Certifying the spin gap of catechol in the Hubbard model

The molecule is C₆H₆O₂, with the SMILES Oc1ccccc1O. Its eight heavy atoms, numbered in that order, have one π orbital each, and the eight bonds are 1–2–…–8 and 2–7. The Hamiltonian is H = −t Σ hᵢⱼ + Σ εᵢnᵢ + U Σ nᵢ↑nᵢ↓, where hᵢⱼ = Σσ (c†ᵢσ cⱼσ + h.c.) hops along a bond. Here t = 1 and U = 2, so energies are in units of t. The site energy εᵢ is −3 on oxygens 1 and 8, and 0 elsewhere.

For 10 π electrons in this finite lattice model, E(S) is the lowest energy with total spin S. Which spin lies lowest, and by how much?

Bounds are rounded outwards (lower ones down, upper ones up). Gaps and percentages come from the rounded numbers.

The Hückel levels are −3.46717, −3.25486, −1.81975, −0.93172, −0.75823, 1.04515, 1.11337 and 2.07321, so 10 free electrons close a shell below a gap of 1.80338. Atom by atom, the frontier orbitals are (0.23, −0.51, −0.10, 0.43, 0.43, −0.10, −0.51, 0.23) at −0.75823 and (0.08, −0.31, 0.56, −0.28, −0.28, 0.56, −0.31, 0.08) at 1.04515.

S | multiplets | free electrons | E(S) ≤ (numerical eigenvector)
0 | 1,176 | −20.46 | −13.974
1 | 1,512 | −18.66 | −12.699
2 | 420 | −16.61 | −11.237
3 | 28 | −12.72 | −8.722

The trial states suggest Δ = E(1) − E(0) ≈ 1.275, but a positive lower bound on Δ needs a lower bound on E(1) above −13.974. We minimize ⟨H⟩ over moments for which ⟨A†B⟩ is a positive semidefinite matrix, and verify the dual solution in interval arithmetic. The sector enters as ⟨A†Z⟩ = 0 for Z = Σnᵢ − 10 and the total Sᶻ − S and S⁺, which annihilate a multiplet's top state. Moments are averaged over the symmetry (1↔8, 2↔7, 3↔6, 4↔5). Rung 0 draws A and B from 1, cᵢσ, nᵢ, nᵢ↑nᵢ↓, cᵢ↑cᵢ↓ and the spins Sᵢ, and each later rung adds a family, all together with adjoints, spin-rotated images and i ↔ j.

rung | added | moments | seconds | E(0) ≥ | E(1) ≥ | Δ ≥ | Δ ≤
0 | – | 116 and 208 | 0.3 | −16.462 | −14.585 | −0.611 | 3.763
1 | nᵢ↓cᵢ↑ on the 8 atoms | 160 and 296 | 0.4 | −14.179 | −13.164 | 0.810 | 1.480
2 | Sᶻᵢcⱼ↑ + S⁻ᵢcⱼ↓ on the 8 bonds | 310 and 611 | 1.1 | −14.057 | −12.857 | 1.117 | 1.358
3 | Sᶻᵢcₖ↑ + S⁻ᵢcₖ↓ on the 10 pairs i, k two bonds apart | 614 and 1306 | 5.3 | −14.030 | −12.832 | 1.142 | 1.331
4 | c†c and cc on all 28 pairs (the D, Q and G conditions) | 1070 and 2530 | 37 | −13.998 | −12.728 | 1.246 | 1.299
5 | nᵢcⱼ↑ on the 8 bonds | 1336 and 3089 | 54 | −13.995 | −12.725 | 1.249 | 1.296
6 | c†ⱼ↓cᵢ↑cᵢ↓ on the 8 bonds | 1673 and 3780 | 68 | −13.990 | −12.721 | 1.253 | 1.291

Rung 1 is the first to prove Δ > 0, and the last bracket is 3.0% as wide as the expected gap. For the other spins, rung 0 without the condition on S⁺ gives E(S) ≥ −12.613 for all S ≥ 2. So the ground state is a singlet, and these bounds put every other spin at least 1.253 higher. Here the sectors are small enough for verified Cholesky factorizations of H − E. With the numerical eigenvectors they give −13.9750 ≤ E(0) ≤ −13.9749 and −12.6998 ≤ E(1) ≤ −12.6997, so 1.2751 ≤ Δ ≤ 1.2753. The differences of each rung's two lower bounds, 1.015, 1.200, 1.198, 1.270, 1.270 and 1.269 from rung 1 on, are only estimates. At rung 3, a rotation-invariant mixture with only ⟨S²⟩ ≥ 2 has 614 moments and gives E(1) ≥ −14.014, a loss of 1.182. Keeping Sᶻ = 1 but dropping the condition on S⁺ gives −12.832, with no loss at these digits.

Some uncertified moments at rung 6, beside the symmetry-averaged trial states', are:

moment | S = 0, optimum | S = 0, trial | S = 1, optimum | S = 1, trial
⟨Sᶻ₁⟩ | 0.000 | 0.000 | 0.027 | 0.026
⟨Sᶻ₂⟩ | 0.000 | 0.000 | 0.180 | 0.183
⟨Sᶻ₃⟩ | 0.000 | 0.000 | 0.116 | 0.108
⟨Sᶻ₄⟩ | 0.000 | 0.000 | 0.177 | 0.182
⟨h₁₂⟩ | 0.549 | 0.548 | 0.573 | 0.573
⟨h₂₃⟩ | 1.232 | 1.237 | 0.975 | 0.989
⟨h₂₇⟩ | 1.163 | 1.166 | 0.735 | 0.718
⟨h₃₄⟩ | 1.252 | 1.257 | 1.030 | 1.041
⟨h₄₅⟩ | 1.258 | 1.261 | 0.830 | 0.805
electrons per orbital at −0.93172 | 1.935 | 1.940 | 1.589 | 1.602
electrons per orbital at −0.75823 | 1.938 | 1.945 | 1.366 | 1.353
electrons per orbital at 1.04515 | 0.069 | 0.063 | 0.420 | 0.400
electrons per orbital at 1.11337 | 0.067 | 0.061 | 0.632 | 0.651